A rational local energy for a quadratic-plus-quartic potential on the line

(a) A particle on the line has H = −d²/dx² + V with V = 9x⁴ + x²/2 (ħ²/2m = 1). E₀ is its lowest energy. Bound E₀ by Barta's inequality, with a polynomial factor in the positive function, and by a trial state.
(b) As in (a), with V = 9x⁴ + 2x².
(c) As in (a), with V = 9x⁴ + 9x².

Bounds are rounded outwards (lower ones down, upper ones up). Gaps and percentages come from the rounded numbers as printed.

(a) The ground state has no node, so work among even states. By symmetry all formulas are written for x > 0.

If ψ > 0 and U = Hψ/ψ, the energy of any gψ is ∫ψ²(g′² + Ug²), so E₀ ≥ inf U.

Take ψ = φ = e^(−x²). Then
  ψ′/φ = −2x
  ψ″/φ = 4x² − 2
  U = 9x⁴ − 7x²/2 + 2
  U − 13/8 = 9x⁴ − 7x²/2 + 3/8 = 9(x² − 7/36)² + 5/144 ≥ 0
so E₀ ≥ 13/8 = 1.625.

Take ψ = (1 + 11x²/12)φ with φ = e^(−2x²). Then
  ψ′/φ = −11x³/3 − 13x/6
  ψ″/φ = 44x⁴/3 − 7x²/3 − 13/6
  U = (33x⁶/4 − 125x⁴/24 + 17x²/6 + 13/6)/(1 + 11x²/12)
  (11x² + 12)(U − 13/6) = 99x⁶ − 125x⁴/2 + 61x²/6 = 99x²(x² − 125/396)² + 479x²/1584 ≥ 0
so E₀ ≥ 13/6 > 2.1666.

Take ψ = (1 + 38x²/25 + 4x⁴/5)φ with φ = e^(−133x²/50). Then
  ψ′/φ = −532x⁵/125 − 3054x³/625 − 57x/25
  ψ″/φ = 70756x⁶/3125 + 73682x⁴/15625 − 1581x²/625 − 57/25
  U = (36x⁸/5 − 26756x⁶/3125 + 78818x⁴/15625 + 3787x²/1250 + 57/25)/(1 + 38x²/25 + 4x⁴/5)
  (20x⁴ + 38x² + 25)(U − 1131/500) = 180x⁸ − 26756x⁶/125 + 50543x⁴/625 − 1277x²/125 + 9/20 = (x² − 1/2)²[180(x² − 1/10)² + 244x²/125] + 13x⁴/625 + 12x²/125 ≥ 0
so E₀ ≥ 1131/500 = 2.262.

Upper bound. The mean energy of any trial state is at least E₀. The state ψ = e^(−ax²/2) has ⟨xⁿ⁺²⟩/⟨xⁿ⟩ = (n + 1)/(2a), and kinetic energy a/2. So ⟨H⟩ = a/2 + 27/(4a²) + 1/(4a), which has a minimum near a = 3.06, and a = 3 gives E₀ ≤ 3/2 + 3/4 + 1/12 = 7/3 < 2.3334.

A more flexible state does better. Take ψ = (1 + 4x²/3)φ with φ = e^(−7x²/3), so that ψ′/φ = −56x³/9 − 2x. Averaging over the normalized φ², ⟨xⁿ⁺²⟩/⟨xⁿ⟩ = 3(n + 1)/28, so ⟨x²⟩ = 3/28, ⟨x⁴⟩ = 27/784, ⟨x⁶⟩ = 405/21952 and ⟨x⁸⟩ = 1215/87808. Then
  norm = ⟨16x⁴/9 + 8x²/3 + 1⟩ = 3/49 + 2/7 + 1 = 66/49
  kinetic = ⟨3136x⁶/81 + 224x⁴/9 + 4x²⟩ = 5/7 + 6/7 + 3/7 = 2
  potential = ⟨16x⁸ + 224x⁶/9 + 31x⁴/3 + x²/2⟩ = 1215/5488 + 45/98 + 279/784 + 3/56 = 2991/2744
and E₀ ≤ (2 + 2991/2744)/(66/49) = 8479/3696 < 2.2942.

So 2.2620 ≤ E₀ ≤ 2.2942, a gap of 1.4% of the zero-point energy. Numerically (uncertified) E₀ ≈ 2.29172. On the same scale the lower bounds 1.6250, 2.1666 and 2.2620 miss it by 29%, 5.5% and 1.3%, and the upper bounds 2.3334 and 2.2942 by 1.8% and 0.11%.

(b) Take ψ = φ = e^(−5x²/4). Then
  ψ′/φ = −5x/2
  ψ″/φ = 25x²/4 − 5/2
  U = 9x⁴ − 17x²/4 + 5/2
  U − 1151/576 = 9x⁴ − 17x²/4 + 289/576 = 9(x² − 17/72)² ≥ 0
so E₀ ≥ 1151/576 > 1.998.

Take ψ = (1 + 9x²/10)φ with φ = e^(−17x²/8). Then
  ψ′/φ = −153x³/40 − 49x/20
  ψ″/φ = 2601x⁴/160 − 17x²/16 − 49/20
  U = (81x⁶/10 − 873x⁴/160 + 49x²/16 + 49/20)/(1 + 9x²/10)
  (9x² + 10)(U − 97/40) = 81x⁶ − 873x⁴/16 + 44x²/5 + 1/4 = (x² − 7/20)²(81x² + 100/49) + 379x⁴/3920 + 857x²/2800 ≥ 0
so E₀ ≥ 97/40 = 2.425.

Upper bound. The state ψ = e^(−ax²/2) has ⟨xⁿ⁺²⟩/⟨xⁿ⟩ = (n + 1)/(2a), and kinetic energy a/2. So ⟨H⟩ = a/2 + 27/(4a²) + 1/a, which has a minimum near a = 3.22, and a = 3 gives E₀ ≤ 3/2 + 3/4 + 1/3 = 31/12 < 2.584.

A more flexible state does better. Take ψ = (1 + 7x²/5)φ with φ = e^(−5x²/2), so that ψ′/φ = −7x³ − 11x/5. Averaging over the normalized φ², ⟨xⁿ⁺²⟩/⟨xⁿ⟩ = (n + 1)/10, so ⟨x²⟩ = 1/10, ⟨x⁴⟩ = 3/100, ⟨x⁶⟩ = 3/200 and ⟨x⁸⟩ = 21/2000. Then
  norm = ⟨49x⁴/25 + 14x²/5 + 1⟩ = 147/2500 + 7/25 + 1 = 3347/2500
  kinetic = ⟨49x⁶ + 154x⁴/5 + 121x²/25⟩ = 147/200 + 231/250 + 121/250 = 2143/1000
  potential = ⟨441x⁸/25 + 728x⁶/25 + 73x⁴/5 + 2x²⟩ = 9261/50000 + 273/625 + 219/500 + 1/5 = 63001/50000
and E₀ ≤ (2143/1000 + 63001/50000)/(3347/2500) < 2.542.

So 2.425 ≤ E₀ ≤ 2.542, a gap of 4.6% of the zero-point energy. Numerically (uncertified) E₀ ≈ 2.5394. On the same scale the lower bounds 1.998 and 2.425 miss it by 21% and 4.5%, and the upper bounds 2.584 and 2.542 by 1.8% and 0.10%.

(c) Take ψ = φ = e^(−7x²/4). Then
  ψ′/φ = −7x/2
  ψ″/φ = 49x²/4 − 7/2
  U = 9x⁴ − 13x²/4 + 7/2
  U − 16/5 = 9x⁴ − 13x²/4 + 3/10 = 9(x² − 13/72)² + 19/2880 ≥ 0
so E₀ ≥ 16/5 = 3.2.

Take ψ = (1 + 4x²/5)φ with φ = e^(−203x²/80). Then
  ψ′/φ = −203x³/50 − 139x/40
  ψ″/φ = 41209x⁴/2000 + 8729x²/1600 − 139/40
  U = (36x⁶/5 − 8809x⁴/2000 + 5671x²/1600 + 139/40)/(1 + 4x²/5)
  (4x² + 5)(U − 52/15) = 36x⁶ − 8809x⁴/400 + 3701x²/960 + 1/24 = (x² − 1/3)²(36x² + 3/8) + 641x⁴/400 + 101x²/960 ≥ 0
so E₀ ≥ 52/15 > 3.4666.

Upper bound. The state ψ = e^(−ax²/2) has ⟨xⁿ⁺²⟩/⟨xⁿ⟩ = (n + 1)/(2a), and kinetic energy a/2. So ⟨H⟩ = a/2 + 27/(4a²) + 9/(2a), which has a minimum near a = 3.97, and a = 4 gives E₀ ≤ 2 + 27/64 + 9/8 = 227/64 < 3.5469.

A more flexible state does better. Take ψ = (1 + x²)φ with φ = e^(−11x²/4), so that ψ′/φ = −11x³/2 − 7x/2. Averaging over the normalized φ², ⟨xⁿ⁺²⟩/⟨xⁿ⟩ = (n + 1)/11, so ⟨x²⟩ = 1/11, ⟨x⁴⟩ = 3/121, ⟨x⁶⟩ = 15/1331 and ⟨x⁸⟩ = 105/14641. Then
  norm = ⟨x⁴ + 2x² + 1⟩ = 3/121 + 2/11 + 1 = 146/121
  kinetic = ⟨121x⁶/4 + 77x⁴/2 + 49x²/4⟩ = 15/44 + 21/22 + 49/44 = 53/22
  potential = ⟨9x⁸ + 27x⁶ + 27x⁴ + 9x²⟩ = 945/14641 + 405/1331 + 81/121 + 9/11 = 27180/14641
and E₀ ≤ (53/22 + 27180/14641)/(146/121) = 1711/484 < 3.5352.

So 3.4666 ≤ E₀ ≤ 3.5352, a gap of 1.9% of the zero-point energy. Numerically (uncertified) E₀ ≈ 3.53434. On the same scale the lower bounds 3.2000 and 3.4666 miss it by 9.5% and 1.9%, and the upper bounds 3.5469 and 3.5352 by 0.36% and 0.024%.